¹⁵N in the p1/2–s1/2–d5/2 shell model with a surface delta force, spin 7/2

¹⁵N is modelled as one proton and two neutrons outside an inert ¹²C core, in the finite basis of the orbits 0p1/2, 1s1/2 and 0d5/2 at ε = 0, 3.1 and 3.9 MeV. They interact only through the surface delta force −4πA δ(Ω₁₂), with all radial integrals set to 1 and A = 1.2 MeV for pairs of isospin 0 and 0.8 MeV for isospin 1. Bound E, the lowest of the 13 levels with spin I = 7/2 and either parity.

After allowing for any numerical error, bounds are rounded outwards (lower ones down, upper ones up). Gaps come from the printed numbers.

Diagonal elements of the interaction V, in MeV:
p1/2–p1/2, J = 0, 1: −0.80, −1.20
p1/2–s1/2, J = 0, 1: −2.40, −1.60 (T = 0) and 0, −0.53 (T = 1)
p1/2–d5/2, J = 2, 3: −2.40, −1.37 (T = 0) and 0, −0.69 (T = 1)
s1/2–s1/2, J = 0, 1: −0.80, −1.20
s1/2–d5/2, J = 2, 3: −0.96, −2.40 (T = 0) and −0.96, 0 (T = 1)
d5/2–d5/2, J = 0…5: −2.40, −1.95, −0.55, −1.10, −0.23, −1.71
Between J = 0 pairs in p1/2, s1/2, d5/2, V ≈ [−0.80, −0.80, −1.39; −0.80, −0.80, −1.39; −1.39, −1.39, −2.40].

Average over all determinants of protons (p1/2)¹, neutrons (p1/2)². Pair counts times means of the unrounded V, isospin 0 then 1, are 1.5·(−1.200) + 1.5·(−0.800) for p1/2–p1/2. With Σε = 0, this centroid, taken without regard to spin, is −3.00.

H is the sum over 3 pairs of V + (ε₁ + ε₂)/2, whose lowest eigenvalues, with their (J, T), are at least −1.885 (0⁺, 1), −1.692 (1⁺, 0), −0.851 (0⁻, 0) and −0.451 (2⁻, 0). So E ≥ 3·(−1.885) ≥ −5.66.

Minimizing ⟨H⟩ over two-body density matrices that obey necessary conditions gives a lower bound. Coupled to good angular momentum, the matrix has 30 entries, with ⟨I²⟩ = 63/4 (which fixes the spin only on average) and ⟨T²⟩ ≥ 3/4. D, Q and G require ⟨O†O⟩ ≥ 0 for O = aa, a†a† and a†a, and T1 and T2 require ⟨O†O + OO†⟩ ≥ 0 for a†a†a† and a†a†a, in blocks labelled by the rank, parity and isospin of O. Where a row's optimum clearly violates a block not yet imposed, one is named.
conditions | blocks, largest size | E ≥ | gap | violated eigenvalue | time
D | 16, 3 | −1.99 | 71% | G(1⁻, 0): −0.059 | 20 ms
DQ | 32, 3 | −1.99 | 71% | G(1⁻, 0): −0.059 | 30 ms
DG | 36, 3 | −1.15 | 50% | T2(1/2⁻, 1/2): −0.057 | 40 ms
DQG | 52, 3 | −1.15 | 50% | T2(1/2⁻, 1/2): −0.057 | 50 ms
+T1 | 75, 8 | −1.15 | 50% | T2(1/2⁻, 1/2): −0.057 | 90 ms
+T2 | 102, 24 | −0.75 | 40% | – | 0.2 s
From above, diagonalization in the better parity sector (15 states, 9 ms) gives 0.83. So −0.75 ≤ E ≤ 0.83 MeV, with the lower bound from the +T2 row, whose own certificate isn't printed. Gaps to that upper bound are shares of 4.00 MeV, the depth of V's lowest eigenvalue.

In the trial state, the DQG certificate's squares make up its gap of 1.98 MeV (G 95%, D 5%). Of its 20 G blocks, these matter most. Listed, from unrounded values, are the lowest eigenvalue at the DQ optimum, the MeV lost if the block is dropped, its squares' value in the trial state, and the main transitions in its leading square.
block | eigenvalue | loss | value | transitions
(0⁺, 1) | −0.05 | 0.39 | 1.27 | 98% d5/2→d5/2
(1⁻, 0) | −0.06 | 0.12 | 0.22 | 89% s1/2→p1/2, 11% p1/2→s1/2
(1⁺, 0) | −0.05 | 0.034 | 0.38 | 79% s1/2→s1/2, 21% p1/2→p1/2

The orbits' occupations (uncertified), and the number of pairs in the fullest J = 0 isotriplet:
optimum | p1/2 | s1/2 | d5/2 | pairs
DQ | 1.76 | 0.17 | 1.07 | 1.50
DQG | 1.58 | 0.14 | 1.28 | 1.29
+T1 | 1.58 | 0.14 | 1.28 | 1.29
+T2 | 1.71 | 0.14 | 1.16 | 1.15
diagonalization | 1.95 | 0.01 | 1.04 | 0

With ⟨H⟩ ≤ 0.83 added, the last rung proves that the lowest state has, on average, 0.64 to 2.15 nucleons in p1/2, 0.00 to 0.94 in s1/2 and 0.79 to 2.03 in d5/2. So p1/2 holds at least 0.85 fewer than the 3 of simple filling.